Quantum Max Cut on a graph with 7 vertices and 16 edges

On 7 qubits, hᵢⱼ = (1 − SWAPᵢⱼ)/2 projects on a singlet. Bound the top eigenvalue λ of Σ hᵢⱼ over the 16 edges 1–2, 1–4, 1–7, 2–3, 2–5, 2–6, 3–4, 3–5, 3–6, 3–7, 4–5, 4–6, 4–7, 5–6, 5–7, 6–7.

Bounds are rounded outwards (lower ones down, upper ones up). Percentages come from the printed bounds, and the share of λ that the matching achieves is rounded down.

Any state's score bounds λ from below. A maximum cut, {1,3,5,6} | {2,4,7}, misses 3–5, 3–6, 4–7, 5–6, and scores 12/2 as a product state. Singlets on the matching 1–7, 2–6, 3–5 leave 1/4 on the other edges, and score 3 + 13/4 = 6.25.

From above, a star of d edges has Σh ≤ (d+1)/2, so the positive parts of 2⟨h⟩ − 1 form a fractional matching. Its dual, yᵢ + yⱼ ≥ 1 with y = 1/2 on every vertex, gives λ ≤ (16 + 3.5)/2 = 9.75.

Squares of Hermitian operators are nonnegative, and expand by h² = h and {hᵢⱼ, hᵢₖ} = (hᵢⱼ + hᵢₖ − hⱼₖ)/2. Images are under the 12 symmetries generated by (5 6), (4 7) and (3 5).
  (2 − (h₁₂ + h₁₄ + h₁₇))² = 4 − 2(h₁₂ + h₁₄ + h₁₇) − 0.5(h₂₄ + h₂₇ + h₄₇), weight 60
  (7 − 3(h₁₂ + h₂₃ + h₂₅ + h₂₆))² = 49 − 19.5(h₁₂ + h₂₃ + h₂₅ + h₂₆) − 4.5(h₁₃ + h₁₅ + h₁₆ + h₃₅ + h₃₆ + h₅₆), weight 8
  (9 − 4(h₂₃ + h₃₄ + h₃₇) − 5(h₃₅ + h₃₆))² = 81 − 20(h₂₃ + h₃₄ + h₃₇) − 22.5(h₃₅ + h₃₆) − 8(h₂₄ + h₂₇ + h₄₇) − 10(h₂₅ + h₂₆ + h₄₅ + h₄₆ + h₅₇ + h₆₇) − 12.5h₅₆, weight 3, 3 images
  (7 − 3(h₁₄ + h₃₄ + h₄₅ + h₄₆) − 4h₄₇)² = 49 − 13.5(h₁₄ + h₃₄ + h₄₅ + h₄₆) − 16h₄₇ − 4.5(h₁₃ + h₁₅ + h₁₆ + h₃₅ + h₃₆ + h₅₆) − 6(h₁₇ + h₃₇ + h₅₇ + h₆₇), weight 8, 2 images
The weighted sum is ≥ 0, with constant 60×4 + 8×49 + 3×3×81 + 2×8×49 = 2145. Dropping non-edges, each coefficient of −h should reach 276:
  1–2: 60×2 + 8×19.5 = 276
  1–4, 1–7: 60×2 + 8×13.5 + 8×6 = 276
  2–3, 2–5, 2–6: 8×19.5 + 3×20 + 2×3×10 = 276
  3–4, 3–7, 4–5, 4–6, 5–7, 6–7: 3×20 + 2×3×10 + 8×13.5 + 8×6 = 276
  3–5, 3–6, 5–6: 3×8×4.5 + 2×3×22.5 + 3×12.5 = 280.5
  4–7: 60×0.5 + 3×3×8 + 2×8×16 = 358
So λ ≤ 2145/276 < 7.7718.

Diagonalization certifies 7.49999 ≤ λ ≤ 7.50001. Measured from the lower end, the stars are 30% off and these squares 3.6%. At level k of a hierarchy, a semidefinite program finds the best sum of squares of degree-k polynomials in Paulis or swaps:
  Pauli level 1 (8 moments): λ ≤ 10.0001, 33% off
  swap level 1 (28 moments): λ ≤ 7.5639, 0.85% off
  Pauli level 2 (28 moments): λ ≤ 7.5324, 0.43% off
  swap level 2 (44 moments, 0.1 s): λ ≤ 7.50001, <0.001% off

Uncertified ⟨h⟩ at swap level 1 (in brackets, the top eigenstate), for one edge of each symmetry class: 0.66 (0.62) on 1–2, 0.65 (0.62) on 1–4, 0.57 (0.62) on 2–3, 0.57 (0.62) on 3–4, 0.15 (0.00) on 3–5, 0.01 (0.00) on 4–7. The relaxation puts 7.697 on the 21 pairs within {1…7}, where a total spin ≥ 1/2 allows (7 − 1)(7 + 3)/8 = 7.5. That constraint alone gives 7.50001, closing over 99% of the gap.

Total spin 7/2 scores 0. For each lower total spin S, the top eigenvalue, and its bound from swap level 1 with ⟨hS²⟩ = S(S+1)⟨h⟩ imposed:
  S = 5/2, irrep [6,1], dimension 7 − 1 = 6: 3.5; bound 3.501
  S = 3/2, irrep [5,2], dimension 21 − 7 = 14: 6; bound 6.001
  S = 1/2, irrep [4,3], dimension 35 − 21 = 14: 7.5; bound 7.501
Only S = 1/2 has a bound reaching λ.

By the printed squares alone, the matching achieves 6.25/7.7718 ≥ 80.4% of λ.